Delsarte–Yudin and Cohn–Woo three-point bounds for 24 particles on the sphere S⁸ with the long-range repulsion −r

N = 24 classical particles lie on the unit sphere in ℝ⁹, and r is the chord between two. The energy E sums −r over all 276 pairs, and E₀ is its minimum.

Bounds are rounded outwards (lower ones down, upper ones up). The percentages that pairs and triples leave or close come from the printed bounds.

With t = x·y = 1 − r²/2, a pair has f(t) = −(2 − 2t)^(1/2). The zonal polynomials of S⁸ are P₁ = t, P₂ = (9t² − 1)/8, P₃ = (11t³ − 3t)/8, P₄ = (143t⁴ − 66t² + 3)/80, … By the addition theorem, each structure factor S_k = 1 + (1/12) Σ_pairs P_k(t) is a sum of squares. For h = Σ c_k P_k,
E = 288 c₀ − 12 h(1) + Σ_pairs (f − h) + 12 Σ_(k≥1) c_k S_k,
so E₀ ≥ 288 c₀ − 12 h(1) if h ≤ f and c₁, c₂, … ≥ 0.

Where should h touch f? The uniform moments are ⟨t^j⟩ = 0, 1/9, 0, 1/33, … If S₁ to S_m vanished, a particle's 23 partners would have Σ t^j = 24⟨t^j⟩ − 1 = −1, 5/3, −1, −3/11, … up to j = m. Rule m, the Gauss or Radau quadrature for these sums, puts w partners at each root t of a polynomial. As f's derivatives are nonnegative, its Hermite interpolant there is an h ≤ f. Each has c_k ≥ 0, and proves E₀ ≥ 12 Σ w f. The last column is the rule's own 1 + Σ w P_(m+1)(t), which no real configuration can make negative. All entries are calculated from the unrounded t and w.
m | polynomial | t (w) | f(t) | lower bound | S_(m+1)
1 | 23t + 1 | −1/23 (23) | −1.445 | −398.72 | −1.8
2 | (t + 1)(33t − 1) | −1 (1.65), 1/33 (21.35) | −2.000, −1.393 | −396.369 | −0.89
3 | 21t² + 12t − 1 | −0.645 (3.75), 0.074 (19.25) | −1.814, −1.361 | −396.0339 | 1.7
At m = 4, the rule has a root outside (−1, 1). Rule 3 has S₅ = 1.4, S₆ = 0.61, S₇ = 0.93, S₈ = 1.1, S₉ = 1.0, and nothing negative up to k = 16, so by duality those degrees add nothing.

For an explicit h of degree 3, round the nodes to −0.6, −0.6, 0.1, 0.1 (doubled where h is tangent). Calculated unrounded and shown to 6 decimals, f's divided differences are
order 0: −1.788854, −1.788854, −1.341641, −1.341641
order 1: 0.559017, 0.638877, 0.745356
order 2: 0.114085, 0.152113
order 3: 0.054326
h = −1.788854 + 0.559017(t + 0.6) + 0.114085(t + 0.6)² + 0.054326(t + 0.6)²(t − 0.1)
= −1.414329 + 0.708957t + 0.173844t² + 0.054326t³
= −1.395013 + 0.723774 P₁ + 0.154528 P₂ + 0.03951 P₃.
Here f − h = (t + 0.6)²(t − 0.1)² f⁽⁴⁾(ξ)/24 ≥ 0, h(1) = −0.4772 and E₀ ≥ −396.038.

Could real particles follow rule 3? Call its shells A, B. The polynomials ℓ_a = Σ ℓ_ak P_k that are 1 on shell a and 0 on the others are 0.1026 − 1.3908 P₁, 0.8974 + 1.3908 P₁. Sums of their products would be uniform averages, so a pair in shell c, at t, would carry 24 Σ ℓ_ak ℓ_bk P_k(t)/n_k − ℓ_a(1)δ_bc − ℓ_b(1)δ_ac triangles with the other sides a and b, where n_k = 1, 9 counts harmonics. The table uses the unrounded t and ℓ.
ab on c | Gram determinant | count
AA on A | −0.786 | −0.499
AB on A | 0.223 | 3.25
BB on A | 0.566 | 15.998
AA on B | 0.223 | 0.634
AB on B | 0.566 | 3.118
BB on B | 0.984 | 15.131
The count is negative for AA on A. About one particle, each of its B partners would see others at azimuthal cosines −0.654 (×3.118), 0.069 (×15.131), so (from the unrounded values) their structure factors on S⁷ would start 0, 0, 0.19, 1.62, 1.42, 0.57.

For three distinct particles x, y, z let u = x·y, v = x·z, p = y·z − uv and q = (1 − u²)(1 − v²). The zonal polynomials of the azimuths about x become Q₀ = 1, Q₁ = p, Q₂ = (8p² − q)/7, Q₃ = (10p³ − 3pq)/7, Q₄ = (40p⁴ − 20p²q + q²)/21, Q₅ = (56p⁵ − 40p³q + 5pq²)/21, … Averaged over triples, M_k[i, j] = 22⟨u^i v^j Q_k⟩ + ⟨u^(i+j) (1 − u²)^k⟩ is positive semidefinite, by the same addition theorem, and the Gram determinant requires q ≥ p². A semidefinite program adds this up to total degree D, and interval arithmetic verifies its bound.
D | moments | nearest shells t (w) with w > 0.06, uncertified | lower bound | seconds
6 | 22 | −1 (0.2), −0.61 (3.4), 0.001 (7.2), 0.11 (12.1) | −396.0165 | 0.1
8 | 40 | −0.75 (2.4), −0.04 (12.8), 0.17 (7.3), 0.35 (0.5) | −395.9682 | 0.3
10 | 66 | −0.75 (2.4), −0.37 (0.2), −0.01 (16.4), 0.25 (4) | −395.9652 | 2.1
12 | 101 | −0.75 (2.5), 0 (17.3), 0.28 (3.2) | −395.9649 | 1.8
14 | 146 | −0.75 (2.5), 0 (17.3), 0.28 (3.2) | no gain | 9.5
16 | 203 | −0.75 (2.5), 0 (17.3), 0.28 (3.2) | no gain | 23

The best of 1000 numerical descents has, numerically, the same distances around every particle. Its pairs lie at t = −0.802 (×24), −0.353 (×12), 0 (×192), 0.155 (×24), 0.323 (×24), where f = −1.898, −1.645, −1.414, −1.300, −1.163 (at the unrounded t). Its verified energy gives −395.9649 ≤ E₀ ≤ −395.9482. Random positions average −384.30, so the correlation energy (the amount that the upper bound saves) is 11.65. Pairs alone leave 0.74% of the correlation energy. Triples close 20.3% of that at D = 6, 76.7% at D = 8, 80.2% at D = 10, 80.5% at D = 12, 80.5% at D = 14 and 80.5% at D = 16, leaving 0.14%.

At D = 8 the gain over pairs (uncertified) falls to 78% without M₀, 21% without M₁ and 52% without M₂. It stays above 95% without any one of q ≥ p², M₃ and M₄. At D = 14, S₁ to S₅ are 0, 0, 0, 2.0, 0.97 in the relaxed optimum (where 0 means under 10⁻⁴) and 0, 0.0013, 0, 2.0, 0.83 in the trial. On the trial, the certificate's slack comes from penalized triangles (58%), M₃ (17%), M₂ (13%), pairs off the contacts (10%) and smaller terms (2%). No pair's slack can exceed the gap, so interval bounds on it show that a ground state has every r ≥ 0.76.